Four estimates tested against bounds for the Bose–Hubbard model on a graph of eight sites and 14 bonds

The bonds ⟨ij⟩ are 1–2, 1–3, 2–3, 2–4, 2–5, 2–6, 3–4, 3–5, 3–6, 5–6, 5–7, 5–8, 6–7, 6–8. N bosons have H = −Σ t(bᵢ†bⱼ + bⱼ†bᵢ) + Σ U nᵢ(nᵢ − 1)/2. On which side of the lowest eigenvalue E₀ do the usual estimates from three moments of a state φ fall?
  (a) N = 2; t = 1; U = 3 on sites 1, 4, 7, 8 and 1 elsewhere; φ is built from a configuration of lowest energy
  (b) N = 2; t = 1; U = 2; φ is built from a configuration of lowest energy

Bounds are rounded outwards (lower ones down, upper ones up), while estimates and Ritz values are rounded to the nearest. Percentages come from the rounded numbers as printed.

(a) Use the symmetric wavefunction ψ of the N positions, labelled by the sites' occupations. A hop from a site with n bosons then carries a factor n. No off-diagonal element is positive, so by Perron–Frobenius some ground state is nonnegative and has every symmetry. Up to the site permutations (1 7 4 8)(2 5 3 6), (1 4) and (2 3), the amplitudes (with their weights) are ψ₁ on 20000000 (4), ψ₂ on 11000000 (16), ψ₃ on 10010000 (4), ψ₄ on 10001000 (16), ψ₅ on 10000010 (8), ψ₆ on 02000000 (4), ψ₇ on 01100000 (4), ψ₈ on 01001000 (8). The weight w counts the configurations that share an amplitude, times N!/Π nᵢ!. H is symmetric for the squared norm Σ wψ², and ⟨H⟩ = Σ wψ(Hψ)/Σ wψ². On the amplitudes, H acts as
  (Hψ)₁ = 3ψ₁ − 4ψ₂
  (Hψ)₂ = −ψ₁ − ψ₂ − ψ₃ − 2ψ₄ − ψ₆ − ψ₇
  (Hψ)₃ = −4ψ₂
  (Hψ)₄ = −2ψ₂ − ψ₄ − 2ψ₅ − 2ψ₈
  (Hψ)₅ = −4ψ₄
  (Hψ)₆ = −4ψ₂ + ψ₆ − 2ψ₇ − 4ψ₈
  (Hψ)₇ = −4ψ₂ − 2ψ₆ − 4ψ₈
  (Hψ)₈ = −4ψ₄ − 2ψ₆ − 2ψ₇ − 2ψ₈

φ = (0, 1, 0, 0, 0, 0, 0, 0) has Hφ = (−4, −1, −4, −2, 0, −4, −4, 0) and H²φ = (−8, 21, 4, 4, 8, 8, 12, 24). Its means of H, H² and H³ are −16/16, 336/16, −720/16, so its energy is η = −1, with variance σ² = 20 and third central moment κ = 16. In the span of φ and Hφ, the Ritz values are η + y ± √(y² + σ²) with y = κ/(2σ²), here −3/5 ± √(4/25 + 20) ≈ −5.090, 3.890, and φ's squared overlap with the lower state is p = [1 + y/√(y² + σ²)]/2 ≈ 0.545.

For any positive ψ, the lowest level is a weighted average of the entry-by-entry ratios Hψ/ψ, as the overlap of ψ with that nonnegative ground state shows. So the least ratio is a lower bound (Barta), while ⟨H⟩ is an upper bound. ψ = (9, 24, 13, 25, 13, 44, 49, 49) gives Hψ = (−69, −189, −96, −197, −100, −346, −380, −384), with ratios of about −7.67, −7.875, −7.38, −7.88, −7.69, −7.86, −7.76, −7.84. The least gives E₀ ≥ −7.88, and ⟨H⟩ = (−2484 − 72576 − 4992 − 78800 − 10400 − 60896 − 74480 − 150528)/(324 + 9216 + 676 + 10000 + 1352 + 7744 + 9604 + 19208) ≤ −7.8307.

Hence −7.88 ≤ E₀ ≤ −7.8307, a gap of 0.63% of the trial energy's depth below the best unsymmetrized configuration (at 0). Numerically (uncertified) E₀ ≈ −7.8313, so the lower bound has 99% of the slack.

Set against that enclosure, the estimates from φ (with the Ritz values and p unrounded) are
  Weinstein, η − σ: −5.472, above E₀
  Temple, η − σ²/(β − η) with the upper Ritz value for β: −5.090, above E₀
  Davidson, which multiplies the lower Ritz value's gain on η by 2 − p: −6.953, above E₀
  connected moments, η − σ⁴/κ: −26.000, below E₀
Temple's formula has returned the lower Ritz value, an upper bound: it needs a β that is at most the second level. Weinstein's interval η ± σ always holds some level, but here not the lowest.

(b) Now
  (Hψ)₁ = 2ψ₁ − 4ψ₂
  (Hψ)₂ = −ψ₁ − ψ₂ − ψ₃ − 2ψ₄ − ψ₆ − ψ₇
  (Hψ)₃ = −4ψ₂
  (Hψ)₄ = −2ψ₂ − ψ₄ − 2ψ₅ − 2ψ₈
  (Hψ)₅ = −4ψ₄
  (Hψ)₆ = −4ψ₂ + 2ψ₆ − 2ψ₇ − 4ψ₈
  (Hψ)₇ = −4ψ₂ − 2ψ₆ − 4ψ₈
  (Hψ)₈ = −4ψ₄ − 2ψ₆ − 2ψ₇ − 2ψ₈

φ = (0, 1, 0, 0, 0, 0, 0, 0) has Hφ = (−4, −1, −4, −2, 0, −4, −4, 0) and H²φ = (−4, 21, 4, 4, 8, 4, 12, 24). Its means of H, H² and H³ are −16/16, 336/16, −720/16, so η = −1, with σ² = 20 and κ = 16. The Ritz values are −3/5 ± √(4/25 + 20) ≈ −5.090, 3.890, and p ≈ 0.545.

ψ = (12, 29, 15, 31, 16, 48, 58, 59) gives Hψ = (−92, −224, −116, −239, −124, −372, −448, −454), with ratios of about −7.67, −7.72, −7.73, −7.71, −7.75, −7.75, −7.72, −7.69. The least gives E₀ ≥ −31/4 = −7.75, and ⟨H⟩ = (−4416 − 103936 − 6960 − 118544 − 15872 − 71424 − 103936 − 214288)/(576 + 13456 + 900 + 15376 + 2048 + 9216 + 13456 + 27848) ≤ −7.7148.

Hence −7.75 ≤ E₀ ≤ −7.7148, a gap of 0.46% of the trial energy's depth below the best unsymmetrized configuration (at 0). Numerically E₀ ≈ −7.7149, so the lower bound has over 99% of the slack.

Set against that enclosure, the estimates from φ (with the Ritz values and p unrounded) are
  Weinstein: −5.472, above E₀
  Temple: −5.090, above E₀
  Davidson: −6.953, above E₀
  connected moments: −26.000, below E₀